Magnetization steps of spins 1/2 on an elongated triangular orthobicupola

All 18 sites have spin s = 1/2. H = Σ J Sᵢ·Sⱼ over 36 bonds:
J = 1 on the path 1–2–…–6, the path 7–8–…–12, 1–6, 1–7, 1–13, 2–8, 2–13, 3–9, 3–14, 4–10, 4–14, 5–11, 5–15, 6–12, 6–15, 7–12, 7–16, 8–16, 9–17, 10–17, 11–18, 12–18, 13–14, 13–15, 14–15, 16–17, 16–18, 17–18
Bound the lowest energy E(S) of each total spin. With M the total Sᶻ, which M are provably the ground state's in H − hM?

Bounds on E(S) are rounded outwards (lower ones down, upper ones up). Gaps come from the printed bounds.

The polarized state has E(9) = 36×0.25 = 9. A magnon Σ uᵢS⁻ᵢ lowers this by ε if εuᵢ = Σⱼ J sⱼ(uᵢ − uⱼ). Here Σⱼ J sⱼ is 2 on every site, which leads to ε(ε − 1/2)(ε − 3/2)(ε − 2)(ε − 5/2)(ε − 7/2)(ε³ − (11/2)ε² + 9ε − 33/8)²(ε³ − (15/2)ε² + 18ε − 109/8)² = 0. The largest ε is 3.5. Magnons are bosons whose hard cores and SᶻSᶻ repulsion (J > 0) only raise the energy, so E(9 − k) ≥ 9 − 3.5k, and ε is the saturation field. A mode with this ε has u = 1 on {1,3,5,8,10,12} and −1 on {2,4,6,7,9,11}, and 0 elsewhere.

For S = 2, split H − M into solvable pieces, whose minima add up to a lower bound. S(A) sums the spins on the sites A, and a ⊗ b → c gives the sizes of two spins and of their sum. M′ is a piece's own M:
  0.5 S(1,2,13)² is least at spin 1/2: 0.5×0.75 = 0.375; likewise S(3,4,14)², S(5,6,15)², S(7,8,16)², S(9,10,17)² and S(11,12,18)²
  0.5 S(13,14,15)² − M′ is least at spin 1/2: 0.5×0.75 − 1×(1/2) = −0.125; likewise S(16,17,18)²
  S(1,12)·S(6,7) − M′ is least at 1 ⊗ 1 → 0: −2 − 1×0 = −2; likewise S(2,9)·S(3,8) and S(4,11)·S(5,10)
The pieces' fields total 1 on every site. Subtract the squares' s(s+1) terms, 9. The sum is 6×0.375 − 2×0.125 − 3×2 − 9 = −13, so at M = S, E(S) ≥ −13 + S.

A moment bound minimizes ⟨H⟩ requiring only ⟨O†O⟩ ≥ 0 for spin polynomials O of a given degree, and that S² acts as S(S+1) in the moments used. From degree 2 it also uses two facts about a sector's lowest state: ⟨[H, Sᵢ·Sⱼ×Sₖ]⟩ = 0, and ⟨[O, [H, O]]⟩ ≥ 0 for O = Σ c Sᵢ·Sⱼ. At S = 2 the sizes are 18 (<0.1 s) and 842 (4 s) moments. Certified bounds on E(S), with the pieces retuned for each S:
S | multiplets | magnons ≥ | pieces ≥ | degree 1 ≥ | degree 2 ≥ | trial ≤
8 | 17 | 5.500 | 5.500 | −4.801 | 5.452 | 5.500
7 | 135 | 2.000 | 2.000 | −7.734 | 2.000 | 2.235
6 | 663 | −1.500 | −1.500 | −10.301 | −1.113 | −0.664
5 | 2244 | −5.000 | −4.500 | −12.501 | −3.812 | −3.133
4 | 5508 | −8.500 | −7.500 | −14.334 | −6.054 | −5.310
3 | 9996 | −12.000 | −10.000 | −15.801 | −7.837 | −7.141
2 | 13,260 | −15.500 | −11.000 | −16.901 | −9.127 | −8.444
1 | 11,934 | −19.000 | −12.000 | −17.634 | −9.868 | −9.395
0 | 4862 | −22.500 | −12.000 | −18.001 | −10.097 | −9.697

Relative to the spectrum's width, about 9 + 9.697 = 18.697, the worst gaps to the trial energies are 68% for magnons (at S = 0), 15% for pieces (at S = 3), 55% for degree 1 (at S = 8) and 4.0% for degree 2 (at S = 4).

M = S is lowest wherever its trial energy − hS is below the lower bound − hS′ of every other spin S′. That proves no step below saturation.